Certified correlations of the spin-½ Heisenberg J₁–J₂ chain with a field along z

Each site n ∈ ℤ has a spin Sₙ of length ½ (ħ = 1), and

H = Σₙ [Sₙ·Sₙ₊₁ − 0.75 Sₙ·Sₙ₊₂ − 0.5 Sᶻₙ].

Bound the mean of O = SˣₙSˣₙ₊₁ + SʸₙSʸₙ₊₁, averaged over n, in every ground state, and then other correlations.

Bounds, including those on probabilities, are rounded outwards (lower ones down, upper ones up). Widths and probabilities come from the printed bounds.

The spectrum of O runs from −0.5 to 0.5. A matrix-product state of bond dimension χ = 48 has energy at most U = −0.6053 per site. A ground state of H is a trial state for H + tΣₙO, so if that operator's energy is at least L(t), then t⟨O⟩ ≥ L(t) − U.

For t = 2, that operator is the sum of the translates of

K = 0.5 S₁·S₂ + 0.5 S₂·S₃ − 0.75 S₁·S₃ − 0.05 Sᶻ₁ − 0.4 Sᶻ₂ − 0.05 Sᶻ₃ + Sˣ₁Sˣ₂ + Sʸ₁Sʸ₂ + Sˣ₂Sˣ₃ + Sʸ₂Sʸ₃.

The sectors of K begin at 0.3125 for total Sᶻ = −3/2, −1.390 for −½, −(27 + 4√451)/80 ≈ −1.3993 for ½ and −0.1875 for 3/2. So ⟨O⟩ ≥ (−1.400 + 0.6053)/2 ≥ −0.398.

For t = −1, take

K = 0.5 S₁·S₂ + 0.5 S₂·S₃ − 0.75 S₁·S₃ − 0.25 Sᶻ₂ − 0.25 Sᶻ₃ − 0.5 (Sˣ₁Sˣ₂ + Sʸ₁Sʸ₂) − 0.5 (Sˣ₂Sˣ₃ + Sʸ₂Sʸ₃).

The sectors of K begin at 0.3125 for total Sᶻ = −3/2, −0.4375 for −½, −0.4375 for ½ and −0.1875 for 3/2. So ⟨O⟩ ≤ (−0.4375 + 0.6053)/(−1) ≤ −0.167.

Averaged over translations, any state's density matrix on S₁…S₇ has equal marginals on its first and last six spins. Minimizing the energy over all such matrices, at round values of t picked with hindsight from the optimization below, gives:

t | L(t) | ⟨O⟩
−1 | −0.438 | ≤ −0.167
−0.5 | −0.485 | ≤ −0.240
−0.2 | −0.5636 | ≤ −0.208
5 | −2.236 | ≥ −0.327
10 | −3.866 | ≥ −0.327
20 | −7.130 | ≥ −0.327

With t optimized for each side, and shown rounded, the interval closes as follows. Each row rests on separate certificates, which are not printed. At infinite t, H drops out, which leaves a bound on O alone, such as an end of its spectrum. Widths are fractions of the operator's spectral range.

cluster | L(0) | best t (lower, upper) | ⟨O⟩ | width | time
S₁S₂S₃ | −0.707 | ∞, −0.8418 | −0.354 to −0.181 | 17% | 0.06 s
S₁…S₄ | −0.688 | ∞, −0.78 | −0.354 to −0.186 | 17% | 0.07 s
S₁…S₅ | −0.641 | ∞, −0.528 | −0.334 to −0.219 | 12% | 0.1 s
S₁…S₆ | −0.635 | ∞, −0.52 | −0.334 to −0.219 | 12% | 0.1 s
S₁…S₇ | −0.627 | 7.7, −0.35 | −0.326 to −0.247 | 7.9% | 0.4 s

Without any U, S₁…S₇ allows −0.327 to 0.327; with U = −0.468 (χ = 1), −0.327 to −0.032; with U = −0.582 (χ = 2), −0.327 to −0.194; with U = −0.6028 (χ = 4), −0.327 to −0.241.

The same method bounds other means. The last two columns, from the density matrix that gives L(0) and from the trial state, are uncertified.

operator | spectral range | proved on S₁…S₇ | width | at L(0) | trial state
Sₙ·Sₙ₊₁ | 1 | −0.457 to −0.367 | 9.0% | −0.428 | −0.419
Sₙ·Sₙ₊₂ | 1 | 0.176 to 0.243 | 6.7% | 0.217 | 0.212
Sᶻₙ | 1 | −0.013 to 0.130 | 14% | 0.071 | 0.055
SᶻₙSᶻₙ₊₁ | 0.5 | −0.186 to −0.070 | 23% | −0.113 | −0.123
SˣₙSˣₙ₊₁ + SʸₙSʸₙ₊₁ | 1 | −0.326 to −0.247 | 7.9% | −0.315 | −0.296
SᶻₙSᶻₙ₊₂ | 0.5 | −0.019 to 0.135 | 31% | 0.026 | 0.050
SˣₙSˣₙ₊₂ + SʸₙSʸₙ₊₂ | 1 | 0.090 to 0.253 | 16% | 0.191 | 0.163
SᶻₙSᶻₙ₊₃ | 0.5 | −0.140 to 0.016 | 31% | −0.020 | −0.043
SˣₙSˣₙ₊₃ + SʸₙSʸₙ₊₃ | 1 | −0.260 to −0.097 | 16% | −0.195 | −0.157

These averages over n have consequences. The spins Sₙ and Sₙ₊₁ are entangled for at least some n, as −0.367 < −0.25, the limit for separable states, and form a singlet with mean probability 61.7 to 70.7%. The signs of ⟨Sᶻₙ⟩, ⟨SᶻₙSᶻₙ₊₂⟩ and ⟨SᶻₙSᶻₙ₊₃⟩ stay open.